Quantum Max Cut on a polyhedron of 4 triangles and 3 quadrilaterals, with weights

On 7 qubits, hᵢⱼ = (1 − SWAPᵢⱼ)/2 projects on a singlet. Bound the top eigenvalue λ of Σ w hᵢⱼ over the 12 edges:
w = 3 on 1–2, 2–3, 2–6
w = 1 on 1–4, 1–7, 3–4, 3–5, 4–5, 4–7, 5–6, 5–7, 6–7

Bounds are rounded outwards (lower ones down, upper ones up). Percentages come from the printed bounds, and the share of λ that the matching achieves is rounded down.

Any state's score bounds λ from below. A maximum cut, {1,3,6,7} | {2,4,5}, misses 1–7, 4–5, 6–7, and scores 15/2 as a product state. Singlets on the matching 1–4, 2–6, 3–5 leave 1/4 on the other edges, and score 5 + 13/4 = 8.25.

From above, a star of d edges has Σh ≤ (d+1)/2, so the positive parts of 2⟨h⟩ − 1 form a fractional matching. Its dual, yᵢ + yⱼ ≥ w with y = 5/2 on {2} and 1/2 on {1,3…7}, gives λ ≤ (18 + 5.5)/2 = 11.75.

Squares of Hermitian operators are nonnegative, and expand by h² = h and {hᵢⱼ, hᵢₖ} = (hᵢⱼ + hᵢₖ − hⱼₖ)/2. Images are under the 6 symmetries generated by (3 6)(4 7) and (1 3)(5 7).
  (2 − (h₁₂ + h₂₃ + h₂₆))² = 4 − 2(h₁₂ + h₂₃ + h₂₆) − 0.5(h₁₃ + h₁₆ + h₃₆), weight 9
  (3 − 2(h₁₄ + h₁₇ + h₄₇))² = 9 − 6(h₁₄ + h₁₇ + h₄₇), weight 1, 3 images
The weighted sum is ≥ 0, with constant 9×4 + 3×9 = 63. Dropping non-edges, each coefficient of −h should reach 6w:
  1–2, 2–3, 2–6: 9×2 = 18
  1–4, 1–7, 3–4, 3–5, 5–6, 6–7: 6
  4–5, 4–7, 5–7: 6
So λ ≤ 63/6 = 10.5.

Diagonalization certifies 9.98156 ≤ λ ≤ 9.98157. Measured from the lower end, the stars are 18% off and these squares 5.2%. At level k of a hierarchy, a semidefinite program finds the best sum of squares of degree-k polynomials in Paulis or swaps:
  Pauli level 1 (6 moments): λ ≤ 14.0302, 41% off
  swap level 1 (28 moments): λ ≤ 10.2568, 2.8% off
  Pauli level 2 (28 moments): λ ≤ 10.1938, 2.1% off
  swap level 2 (51 moments, 0.3 s): λ ≤ 9.98157, <0.001% off

Uncertified ⟨h⟩ at swap level 1 (in brackets, one of several top eigenstates, symmetrized), for one edge of each symmetry class: 0.65 (0.66) on 1–2, 0.53 (0.43) on 1–4, 0.40 (0.50) on 4–5. The relaxation puts 7.754 on the 21 pairs within {1…7}, where a total spin ≥ 1/2 allows (7 − 1)(7 + 3)/8 = 7.5. That constraint alone gives 10.1090, closing 54% of the gap.

Total spin 7/2 scores 0. For each lower total spin S, the top eigenvalue, and its bound from swap level 1 with ⟨hS²⟩ = S(S+1)⟨h⟩ imposed:
  S = 5/2, irrep [6,1], dimension 7 − 1 = 6: x/2 ≈ 6.345, where x² − 16x + 42 = 0; bound 6.346
  S = 3/2, irrep [5,2], dimension 21 − 7 = 14: 8.678; bound 8.735
  S = 1/2, irrep [4,3], dimension 35 − 21 = 14: x/2 ≈ 9.982, where x⁴ − 52x³ + 966x² − 7580x + 21224 = 0; bound 10.095
Only S = 1/2 has a bound reaching λ.

By the printed squares alone, the matching achieves 8.25/10.5 ≥ 78.5% of λ.